Energy bounds for the spin-½ XXZ chain with bonds from the substitution A → AAB, B → ABA

An infinite chain has spins Sₙ of length ½ (ħ = 1). A bond of type A adds SˣₙSˣₙ₊₁ + SʸₙSʸₙ₊₁ + 0.5 SᶻₙSᶻₙ₊₁ to H, and one of type B adds 0.25 (SˣₙSˣₙ₊₁ + SʸₙSʸₙ₊₁) + 0.125 SᶻₙSᶻₙ₊₁. The letters are those of the infinite word that A → AAB, B → ABA generates. Bound the ground-state energy per site, e.

Bounds are rounded outwards (lower ones down, upper ones up). Gaps come from the printed bounds.

The word begins AABAABABAAABAABABAAABABA. The letter counts transform by [[2, 2], [1, 1]], with leading eigenvalue 3, so A and B have frequencies 2/3 and 1/3. Counting longer words in the substituted ones gives theirs likewise. Share each term equally among the windows of three spins that hold it. H is the sum of the windows' operators, so e is at least the mean of their lowest levels.

bonds | frequency | operator | lowest level
AA | 1/3 | 0.5 (Sˣ₁Sˣ₂ + Sʸ₁Sʸ₂) + 0.25 Sᶻ₁Sᶻ₂ + 0.5 (Sˣ₂Sˣ₃ + Sʸ₂Sʸ₃) + 0.25 Sᶻ₂Sᶻ₃ | −(1 + √33)/16 ≈ −0.4215
AB | 1/3 | 0.5 (Sˣ₁Sˣ₂ + Sʸ₁Sʸ₂) + 0.25 Sᶻ₁Sᶻ₂ + 0.125 (Sˣ₂Sˣ₃ + Sʸ₂Sʸ₃) + 0.0625 Sᶻ₂Sᶻ₃ | −0.3187
BA | 1/3 | 0.125 (Sˣ₁Sˣ₂ + Sʸ₁Sʸ₂) + 0.0625 Sᶻ₁Sᶻ₂ + 0.5 (Sˣ₂Sˣ₃ + Sʸ₂Sʸ₃) + 0.25 Sᶻ₂Sᶻ₃ | −0.3187

So e ≥ −0.3530.

On four spins equal shares give −0.3566. Shares may depend on the word, if they still add up along the chain. These optimized and rounded ones do better:

bonds | frequency | operator | lowest level
AAA | 1/9 | 0.3 (Sˣ₁Sˣ₂ + Sʸ₁Sʸ₂) + 0.2 Sᶻ₁Sᶻ₂ + 0.4 (Sˣ₂Sˣ₃ + Sʸ₂Sʸ₃) + 0.1 Sᶻ₂Sᶻ₃ + 0.3 (Sˣ₃Sˣ₄ + Sʸ₃Sʸ₄) + 0.2 Sᶻ₃Sᶻ₄ | −0.4451
AAB | 2/9 | 0.3 (Sˣ₁Sˣ₂ + Sʸ₁Sʸ₂) + 0.2 Sᶻ₁Sᶻ₂ + 0.7 (Sˣ₂Sˣ₃ + Sʸ₂Sʸ₃) + 0.3 Sᶻ₂Sᶻ₃ + 0.15 (Sˣ₃Sˣ₄ + Sʸ₃Sʸ₄) + 0.025 Sᶻ₃Sᶻ₄ | −0.4904
ABA | 1/3 | 0 | 0
BAA | 2/9 | 0.1 (Sˣ₁Sˣ₂ + Sʸ₁Sʸ₂) + 0.1 Sᶻ₁Sᶻ₂ + 0.7 (Sˣ₂Sˣ₃ + Sʸ₂Sʸ₃) + 0.3 Sᶻ₂Sᶻ₃ + 0.3 (Sˣ₃Sˣ₄ + Sʸ₃Sʸ₄) + 0.2 Sᶻ₃Sᶻ₄ | −(3 + √269)/40 ≈ −0.4850
BAB | 1/9 | 0.1 (Sˣ₁Sˣ₂ + Sʸ₁Sʸ₂) + 0.1 Sᶻ₁Sᶻ₂ + Sˣ₂Sˣ₃ + Sʸ₂Sʸ₃ + 0.5 Sᶻ₂Sᶻ₃ + 0.15 (Sˣ₃Sˣ₄ + Sʸ₃Sʸ₄) + 0.025 Sᶻ₃Sᶻ₄ | −0.6374

So e ≥ −0.3371.

From above, cut the chain into blocks in symmetrized ground states, so that cut bonds average to zero. For example, open blocks have ground energies −0.625 for A, −0.156 for B, −1.356 for AAA, −0.957 for AAB, −1.256 for ABA and −0.678 for BAB. Optimized cuts give e ≤ −0.283 for blocks of up to 2 spins, −0.3137 for 4, −0.3175 for 6, −0.3178 for 8, −0.3182 for 10, −0.3183 for 12 and −0.3185 for 14. With up to six, the main blocks are ABAAA (30% of the spins), AABAA (22%) and AABA (18%). After 6 substitutions A and B become blocks of 729 and 729 spins that tile the chain with the frequencies of A and B. On them, matrix-product states of bond dimension 16 have energies of at most −232.217 and −232.645, so the mean energy over the mean length gives e ≤ −0.31873.

In the optimized lower bounds below, each window may pass to the next any operator on their common spins, which can beat the shares printed above. A gap is the distance to −0.31873, as a fraction of |e| ≈ 0.31873.

spins | words | equal shares | gap | optimized | gap | time
3 | 3 | −0.3530 | 11% | −0.353 | 11% | 0.07 s
4 | 5 | −0.3566 | 12% | −0.337 | 5.7% | 0.2 s
5 | 7 | −0.339 | 6.4% | −0.3246 | 1.8% | 0.4 s
6 | 9 | −0.339 | 6.4% | −0.3245 | 1.8% | 2 s
7 | 11 | −0.333 | 4.5% | −0.31957 | 0.26% | 14 s

Hence −0.31957 ≤ e ≤ −0.31873. The lower bound comes from the optimized windows of seven spins in this table, by a separate certificate that is not printed.